Building the Kantorovich potential of three electrons on 9 sites of a triangular lattice

A finite lattice model has three electrons, at most one per site. Along two unit vectors at 60°, the sites are A (2,0), B (1,1), C (2,1), D (0,2), E (1,2), F (2,2), G (0,3), H (1,3), J (2,3):

    A
   B C
  D E F
   G H J

The Coulomb pair energy 60/r is rounded to w = 60, 35, 30, 23, 20 at squared distances r² = 1, 3, 4, 7, 9. The mean occupations are ρ = A 0.1, B 0.2, C 0.2, D 0.2, E 0.3, F 0.3, G 0.4, H 0.9, J 0.4. A plan is a mixture of configurations (lists of occupied sites) with these means, and V is the least mean repulsion of any plan. No quantum state with these occupations has less.

The pair energies are
   B  C  D  E  F  G  H  J
A 60 60 30 35 30 23 23 20
B    60 60 60 35 35 30 23
C       35 60 60 30 35 30
D          60 30 60 35 23
E             60 60 60 35
F                35 60 60
G                   60 30
H                      60

Given any potential u on the sites, call a configuration's repulsion minus its sum of u its net energy. If c is the lowest of the 84 net energies, averaging gives V ≥ c + Σ u_i ρ_i. Start from u = 0. The lowest configurations are ADJ, AGJ, so V ≥ c = 30 + 20 + 23 = 73.

If every lowest configuration has at most k electrons in a set S, but ρ(S) > k, raising u on S by δ gains δ(ρ(S) − k), until a fuller configuration ties. Each step scans many sets for an S with a large gain. It lists the configurations that are lowest, then one that ties with them soonest and its present net energy.
1. S = BCEFH has ρ = 1.9 but gets none from ADJ, AGJ. ADH has 1 there, at 88, so δ = 15. Now u = (0, 15, 15, 0, 15, 15, 0, 15, 0), c = 73, V ≥ 101.5.
2. S = EFGHJ has ρ = 2.3 but gets at most 2 from ADH, ADJ, AFG, AGJ, BGJ, CDJ. EGJ has 3 there, at 125 − 15 = 110, so δ = 37. Now u = (0, 15, 15, 0, 52, 52, 37, 52, 37), c = −1, V ≥ 112.6.
3. S = CDEH has ρ = 1.6 but gets at most 1 from AFG, AGJ, BGJ, EGJ, FGJ. AEH has 2 there, at 118 − 52 − 52 = 14, so δ = 15. Now u = (0, 15, 30, 15, 67, 52, 37, 67, 37), c = −16, V ≥ 121.6.
4. S = BDGH has ρ = 1.7 but gets 1 from AEH, EGJ, EHJ. BFH has 2 there, at 125 − 15 − 52 − 67 = −9, so δ = 7. Now u = (0, 22, 30, 22, 67, 52, 44, 74, 37), c = −23, V ≥ 126.5.
5. S = AFGHJ has ρ = 2.1 but gets 2 from AEH, BFH, CGH, DFH, EGJ, EHJ. FGH has 3 there, at 155 − 52 − 44 − 74 = −15, so δ = 8. Now u = (8, 22, 30, 22, 67, 60, 52, 82, 45), c = −39, V ≥ 127.3.
6. S = ABDGHJ has ρ = 2.2 but gets 2 from AEH, BFH, CGH, DFH, EGJ, EHJ, FGH. AGH has 3 there, at 106 − 8 − 52 − 82 = −36, so δ = 3. Now u = (11, 25, 30, 25, 67, 60, 55, 85, 48), c = −45, V ≥ 127.9.

The lowest configurations can now be mixed into ρ, and such a plan attains the bound:
probability | configuration | repulsion | sum of u
0.2 | BHJ | 30 + 23 + 60 = 113 | 158
0.2 | CGH | 30 + 35 + 60 = 125 | 170
0.2 | DFH | 30 + 35 + 60 = 125 | 170
0.1 | AEH | 35 + 23 + 60 = 118 | 163
0.1 | EGJ | 60 + 35 + 30 = 125 | 170
0.1 | EHJ | 60 + 35 + 60 = 155 | 200
0.1 | FGH | 35 + 60 + 60 = 155 | 200
Hence V = 0.2·113 + 0.2·125 + 0.2·125 + 0.1·118 + 0.1·125 + 0.1·155 + 0.1·155 = 127.9, which is 48.02 below the mean field, Σ_{i<j} w_ij ρ_i ρ_j = 175.92. Relative to that 48.02, the gap was 114% initially, 55% after step 1, 13% after step 3 and 1.2% after step 5.

Since c doesn't depend on ρ, the same u is a tangent bound for every other density:
charge moved | tangent bound | exact | an optimal plan
0.1 from B to H | 127.9 + 0.1·60 = 133.9 | 133.9 | 0.3 EHJ + 0.2 CGH + 0.2 DFH + 0.1 AGH + 0.1 BHJ + 0.1 FGH
0.2 from E to A | 127.9 − 0.2·56 = 116.7 | 117.1 | 0.2 AGH + 0.2 BHJ + 0.2 DFH + 0.1 AFH + 0.1 CGH + 0.1 CGJ + 0.1 EHJ
0.2 from F to A | 127.9 − 0.2·49 = 118.1 | 118.6 | 0.2 AEH + 0.2 BHJ + 0.2 CGH + 0.1 AGH + 0.1 DFH + 0.1 DHJ + 0.1 EGJ
0.4 from J to B | 127.9 − 0.4·23 = 118.7 | 125.3 | 0.2 BEH + 0.2 BGH + 0.1 AEH + 0.1 BFG + 0.1 BFH + 0.1 CDH + 0.1 CGH + 0.1 DFH